Band minimum with Rashba spin–orbit coupling, in a rectangular lattice with plane group p2mm

A spin-½ particle in the infinite plane has H = p² + p₁σy − p₂σx + V, where p₁ and p₂ are the components of −i∇ along ∇x and across it (on the side of ∇y), and

V = 0.6 C₁ + 0.3 C₂
C₁ = cos y
C₂ = cos x cos 2y

The coordinates are the phases bᵢ·r of the cell's reciprocal basis, so ∇² = ∂x² + 0.75∂y², with energies in units of ħ²b₁²/2m. Reciprocal vectors G = (h, j) have integer entries, and |G|² = h² + 0.75j². Bound its least energy E₁ over all Bloch vectors.

Bounds are rounded outwards (lower ones down, upper ones up), and squared distances are rounded up. Percentages come from the printed numbers.

Term by term, V ≥ v = −(0.6×1 + 0.3×1) = −0.9. First bound E₀, the least energy of p² + V, whose eigenfunction is positive and so fully symmetric.

function | t = p² | mean square
f₁ = 1 | 0 | 1
f₂ = cos y | 0.75 | 1/2
f₃ = cos x cos y | 1.75 | 1/4
f₄ = cos 2y | 3 | 1/2
f₅ = cos x cos 2y | 4 | 1/4
f₆ = cos x cos 3y | 7.75 | 1/4

C₁f₁ = f₂
C₂f₁ = f₅
Vf₁ = 0.6 f₂ + 0.3 f₅
C₁f₂ = (1/2) f₁ + (1/2) f₄
C₂f₂ = (1/2) f₃ + (1/2) f₆
Vf₂ = 0.3 f₁ + 0.15 f₃ + 0.3 f₄ + 0.15 f₆

Orthogonal to f₁ and f₂, p² + V ≥ t + v ≥ 1 − 0.9 = 0.1. So E = −0.206 is a lower bound if the Schur complement of p² + V − E on f₁ and f₂ is nonnegative. Each other function lowers that by at most the product of its couplings over t + v − E, which leaves [[a, b], [b, c]], with
a = 0.206 − 0.0225/3.306 ≥ 0.1991
c = 0.478 − 0.005625/1.056 − 0.045/2.306 − 0.005625/7.056 ≥ 0.4523
b = 0.3
As a > 0 and ac ≥ b², E₀ ≥ −0.206. From above, f₁ + u f₂ has energy (0.6 u + 0.375 u²)/(1 + 0.5 u²), and u = −0.64 gives E₀ ≤ −0.191. More functions give −0.2028 ≤ E₀ ≤ −0.2027.

Without V the least energy is min [p² − |p|] = −0.25, so E₁ ≥ −1.150. Multiplying the minimizing spinor plane wave by that eigenfunction gives E₁ ≤ E₀ − 0.25 ≤ −0.452. Completing squares, H = (p₁ + 0.5σy)² + (p₂ − 0.5σx)² − 0.5 + V. A gauge field, even a matrix one, can't bring the kinetic energy below that of the spinor's modulus, so this diamagnetic inequality gives E₁ ≥ E₀ − 0.5 ≥ −0.703. Or give a share s of p² to the spin terms and the rest to V, and add the two parts' least energies. These rows include the best of s = 0.1, 0.2, …, 0.9:

s | spin part ≥ | lattice part ≥ | E₁ ≥
0.5 | −0.500 | −0.309 | −0.809
0.7 | −0.358 | −0.389 | −0.747
0.9 | −0.278 | −0.560 | −0.838

V's symmetries, with the spin turned to match, and time reversal leave 1/4 of the zone, a quadrilateral with corners Γ = (0, 0), Y = (0, 1/2), X = (1/2, 0) and S = (1/2, 1/2). Keep 142 spinor waves, and use H ≥ p² − |p| − 0.9 on the rest, with |p| ≥ |G| − max |k|, in a Schur complement at energy 0.5, to get a lower matrix. Cut the domain into cells, and let μ be the lower matrix's least eigenvalue at k, which is at most the lowest band there. For any point c, μ − |k − c|² is concave in k, so its least value at the corners bounds the whole cell. With rounded entries, eight triangles give E₁ ≥ −0.572:

corners | μ there | c | squared distance to c | least difference
Γ, Y, (1/4, 1/4) | −0.427, −0.455, −0.537 | (0.22, 0.28) | 0.108, 0.085, 0.002 | −0.540
Γ, X, (1/4, 1/4) | −0.427, −0.549, −0.537 | (0.37, 0.09) | 0.143, 0.023, 0.034 | −0.572
(1/4, 1/4), Y, (1/4, 1/2) | −0.537, −0.455, −0.546 | (0.25, 0.4) | 0.017, 0.070, 0.008 | −0.554
(1/4, 1/4), (1/4, 1/2), (3/8, 3/8) | −0.537, −0.546, −0.562 | (0.35, 0.4) | 0.027, 0.018, 0.002 | −0.564
(1/4, 1/4), X, (1/2, 1/4) | −0.537, −0.549, −0.553 | (0.41, 0.14) | 0.035, 0.023, 0.018 | −0.572
(1/4, 1/4), (1/2, 1/4), (3/8, 3/8) | −0.537, −0.553, −0.562 | (0.41, 0.32) | 0.030, 0.012, 0.004 | −0.567
(3/8, 3/8), (1/4, 1/2), S | −0.562, −0.546, −0.558 | (0.4, 0.47) | 0.008, 0.024, 0.011 | −0.570
(3/8, 3/8), (1/2, 1/4), S | −0.562, −0.553, −0.558 | (0.46, 0.39) | 0.008, 0.017, 0.011 | −0.570

Ritz's value at (13/32, 1/2), found by the bisection below, gives E₁ ≤ −0.564084. The slack is the distance to the best upper bound, as a share of E₀ − E₁ ≈ 0.361. Now bisect the worst cell repeatedly, each half keeping its parent's bound if that is better. Here the corner values and distances aren't rounded.

method | E₁ ≥ | slack | time
diamagnetic | −0.703 | 38% | –
sharing, s = 0.7 | −0.747 | 51% | –
two triangles | −0.617 | 15% | 33 ms
eight triangles | −0.5710 | 1.9% | 0.2 s
30 triangles | −0.564148 | 0.018% | 0.8 s

So −0.564148 ≤ E₁ ≤ −0.564084. At Γ the band is at least −0.427, so the minimum isn't there. The spin terms gain between 1.44 and 1.45 times what they do without V. At other couplings:

spin–orbit terms times | E₀ − E₁ | without V | a near-best k
0.5 | [0.095, 0.096] | 0.063 | (0.23, 0)
1 | [0.361, 0.362] | 0.250 | (0.41, 0.50)
1.5 | [0.729, 0.731] | 0.563 | (0.37, 0.49)